Hydrogen near a hard hyperbolic hollow

Let r₁ and r₂ be the distances from z = −2 and z = 2 on the axis. An electron is kept to r₁ − r₂ > 2, with ψ = 0 on the boundary and H = −½∇² − 1/r₂, in atomic units. Enclose E, the lowest level with L_z = 1, in the 3D continuum.

Bounds are rounded outwards (lower ones down, upper ones up), as are the least and greatest ratios before they are added. Gaps come from the printed numbers.

Removing the wall gives E ≥ −1/8.

With ξ, η = (r₁ ± r₂)/4 and ψ = (x + iy) f(ξ)g(η), 2r₁r₂(H − ε)ψ/ψ = α(ξ) + β(η), where
  αf = (1 − ξ²)f″ − 4ξf′ − (8εξ² + 4ξ)f,
  βg = (η² − 1)g″ + 4ηg′ + (8εη² − 4η)g.
For positive f and g that vanish at the wall, min α + min β ≥ 0 proves E ≥ ε, and max α + max β ≤ 0 proves E ≤ ε, since (H − ε)ψ/ψ then has one sign (Barta). Write ε = −p²/8. Put t = (ξ − 1)/(ξ + 1) in f and η = 1 − ½t in g, with derivatives in t from now on. The form f = e^(−pξ)(ξ + 1)^σ u(t), with σ = 2/p − 2, keeps α bounded. When a quotient's numerator and denominator are expanded in t^j(1 − t)^(n − j), it is a weighted mean of the ratios of their coefficients.

At p = 0.546:
  74529αu = −(74529t − 149058t² + 74529t³)u″ − (149058 − 63945.336t − 247884t²)u′ − (361010.376636 + 330058t)u,
  u = 4 + 6t + t²,
  α = (−2338389.506544 − 3549796.243816t − 428047.704636t² + 16652t³)/[74529(4 + 6t + t²)],
  with ratios −2338389.506544/298116 ≈ −7.8439, −10564964.763448/1341522 ≈ −7.8754, −14542808.7119/1863225 ≈ −7.8052, −6299581.454996/819819 ≈ −7.6841.
  βg = −(4t − t²)g″ − (8 − 4t)g′ − (4.298116 − 2.298116t + 0.074529t²)g, and a finite β needs g″(1) = −(4/3)g′(1),
  g = (1 − t)(97 − 51t + 9t² − t³) = 97 − 148t + 60t² − 10t³ + t⁴,
  β = (767.082748 − 405.878832t + 68.883727t² + 0.782139t³ − 2.968877t⁴ + 0.074529t⁵)/(97 − 51t + 9t² − t³),
  with ratios 767.082748/97 ≈ 7.9081, 3429.534908/434 ≈ 7.9022, 6116.195879/775 ≈ 7.8919, 5442.987808/690 ≈ 7.8884, 2417.144994/306 ≈ 7.8992, 427.975434/54 ≈ 7.9255.
Since −7.876 + 7.888 > 0, E ≥ −0.037265.

At p = 0.54:
  729αu = −(729t − 1458t² + 729t³)u″ − (1458 − 548.64t − 2484t²)u′ − (3612.7836 + 3358t)u,
  u = 5 + 8t + t²,
  α = (−29727.918 − 45677.1488t − 6591.5036t² + 152t³)/[729(5 + 8t + t²)],
  with ratios −29727.918/3645 ≈ −8.156, −134860.9028/16767 ≈ −8.043, −187129.5552/23328 ≈ −8.022, −81844.5704/10206 ≈ −8.019.
  βg = −(4t − t²)g″ − (8 − 4t)g′ − (4.2916 − 2.2916t + 0.0729t²)g,
  g = (1 − t)(27 − 14t + 2t²) = 27 − 41t + 16t² − 2t³,
  β = (212.1268 − 98.0444t − 6.6339t² + 5.6038t³ − 0.1458t⁴)/(27 − 14t + 2t²),
  with ratios 212.1268/27 ≈ 7.857, 750.4628/94 ≈ 7.984, 971.9937/122 ≈ 7.967, 546.71/70 ≈ 7.810, 112.9065/15 ≈ 7.527.
Since −8.01 + 7.99 < 0, E ≤ −0.036450.

Polynomials fitted to flatten α and β do better, and are checked exactly. Numerical solutions guide the fits and each ε. The ranges are taken at ε ≈ E, and gaps are relative to the free level's binding 1/8.
degree | range of α | range of β | lower | upper | relative gap | seconds
2 | 0.0023 | 3.0 | −0.041 | −0.030 | 0.088 | 0.1
3 | 1.1e-5 | 0.21 | −0.03734 | −0.03665 | 0.0055 | 0.1
4 | 3.8e-7 | 0.0044 | −0.036847 | −0.036832 | 1.2e-4 | 0.1
6 | 1.8e-9 | 1.3e-5 | −0.036838776 | −0.036838732 | 3.5e-7 | 0.2
α and β approach the separation constants −7.902 and 7.902 (uncertified).

Scaling the wall and both foci together:
nucleus's z | lower | upper
1.4 | −0.03367 | −0.03366
1.8 | −0.03570 | −0.03569
2 | −0.03684 | −0.03683
2.8 | −0.04254 | −0.04253